A particle in a wavy disc with the harmonics 4, 5 and 6

A hard wall follows (1.5ρ cos t, ρ sin t), with ρ = 1 + 0.05 cos 4t + 0.05 cos 5t − 0.05 cos 6t. Bound the lowest eigenvalue λ of the continuum −∇² inside.

Bounds, including those on the sums u and v, are rounded outwards (lower ones down, upper ones up). Percentages come from the printed bounds.

The area is 1.505625π, so Faber–Krahn gives λ ≥ 3.841. In polar coordinates, these two sums solve −∇²ψ = k²ψ exactly, for k = 2.01 and 2.12:

u = J₀(2.01r) + 0.02 J₁(2.01r) cos θ + 0.41 J₂(2.01r) cos 2θ − 0.28 J₃(2.01r) cos 3θ + 1.7 J₄(2.01r) cos 4θ + 2.9 J₅(2.01r) cos 5θ − 14 J₆(2.01r) cos 6θ
v = J₀(2.12r) + 0.04 J₁(2.12r) cos θ + 0.4 J₂(2.12r) cos 2θ − 0.2 J₃(2.12r) cos 3θ + 1.5 J₄(2.12r) cos 4θ + 1.9 J₅(2.12r) cos 5θ − 9.4 J₆(2.12r) cos 6θ

Along the part of the wall that symmetry doesn't repeat, with each term rounded to three decimals and left out if that gives zero:

t | r, θ | u on the wall | v on the wall
0° | 1.575, 0.0° | −0.311 + 0.006 + 0.199 − 0.094 + 0.263 + 0.156 − 0.212 = 0.007 | −0.353 + 0.008 + 0.190 − 0.073 + 0.270 + 0.127 − 0.188 = −0.019
15° | 1.528, 10.1° | −0.283 + 0.006 + 0.187 − 0.078 + 0.183 + 0.087 − 0.088 = 0.014 | −0.330 + 0.010 + 0.181 − 0.060 + 0.189 + 0.071 − 0.078 = −0.017
30° | 1.366, 21.1° | −0.163 + 0.008 + 0.144 − 0.033 + 0.017 − 0.023 + 0.059 = 0.009 | −0.223 + 0.014 + 0.143 − 0.026 + 0.018 − 0.019 + 0.053 = −0.040
45° | 1.166, 33.7° | 0.032 + 0.009 + 0.066 + 0.010 − 0.071 − 0.041 + 0.038 = 0.043 | −0.034 + 0.017 + 0.068 + 0.008 − 0.075 − 0.035 + 0.035 = −0.016
60° | 1.088, 49.1° | 0.117 + 0.007 − 0.023 + 0.038 − 0.076 − 0.013 − 0.012 = 0.038 | 0.052 + 0.014 − 0.024 + 0.031 − 0.081 − 0.011 − 0.011 = −0.030
75° | 1.117, 68.1° | 0.085 + 0.004 − 0.120 + 0.043 + 0.004 + 0.033 − 0.021 = 0.028 | 0.019 + 0.008 − 0.123 + 0.035 + 0.004 + 0.027 − 0.019 = −0.049
90° | 1.100, 90.0° | 0.104 − 0.163 + 0.082 + 0.030 = 0.053 | 0.038 − 0.168 + 0.087 + 0.027 = −0.016
105° | 1.017, 111.9° | 0.199 − 0.004 − 0.107 − 0.035 + 0.003 − 0.021 − 0.013 = 0.022 | 0.135 − 0.008 − 0.111 − 0.028 + 0.003 − 0.018 − 0.011 = −0.038
120° | 1.031, 130.9° | 0.182 − 0.007 − 0.022 − 0.033 − 0.063 + 0.010 − 0.009 = 0.058 | 0.118 − 0.015 − 0.022 − 0.027 − 0.067 + 0.008 − 0.008 = −0.013
135° | 1.256, 146.3° | −0.061 − 0.008 + 0.071 − 0.012 − 0.091 + 0.058 + 0.058 = 0.015 | −0.126 − 0.015 + 0.072 − 0.009 − 0.096 + 0.048 + 0.052 = −0.074
150° | 1.487, 158.9° | −0.256 − 0.006 + 0.148 + 0.039 + 0.022 + 0.032 + 0.093 = 0.072 | −0.307 − 0.010 + 0.144 + 0.030 + 0.023 + 0.026 + 0.082 = −0.012
165° | 1.490, 169.9° | −0.258 − 0.007 + 0.187 + 0.074 + 0.170 − 0.078 − 0.077 = 0.011 | −0.309 − 0.011 + 0.182 + 0.058 + 0.175 − 0.064 − 0.069 = −0.038
180° | 1.425, 180.0° | −0.211 − 0.008 + 0.197 + 0.080 + 0.195 − 0.103 − 0.124 = 0.026 | −0.267 − 0.013 + 0.195 + 0.063 + 0.202 − 0.084 − 0.111 = −0.015

A fine grid with a bound on the second derivative proves u ≥ 0.0059 and v ≤ −0.0059 on the whole wall. As v(0) = 1, a nodal domain of v lies inside, so λ ≤ 2.12² = 4.4944. If u were negative somewhere inside, that nodal domain would have the level 2.01², and so by Faber–Krahn an area of at least 1.431π. For r ≤ 0.3, |Jₘ(x)| ≤ (x/2)ᵐ/m! gives u ≥ J₀(0.603) − 0.027 > 0. The remaining area 1.415625π is too small. So u is positive, and by Barta λ ≥ 2.01² = 4.0401. Linear programs for the coefficients, which must leave a margin for the gaps in the grid, give:

highest order | lower | upper | gap/upper | time
0 | 2.33 | 5.80 | 60% | 0.3 s
1 | 2.42 | 5.37 | 55% | 0.3 s
2 | 3.47 | 5.10 | 32% | 0.4 s
4 | 3.79 | 4.72 | 20% | 0.6 s
7 | 4.12 | 4.43 | 7.0% | 0.7 s
11 | 4.20 | 4.34 | 3.2% | 0.9 s
17 | 4.247 | 4.301 | 1.3% | 1.9 s

The best lower bound, 4.247, beats Faber–Krahn by 11%.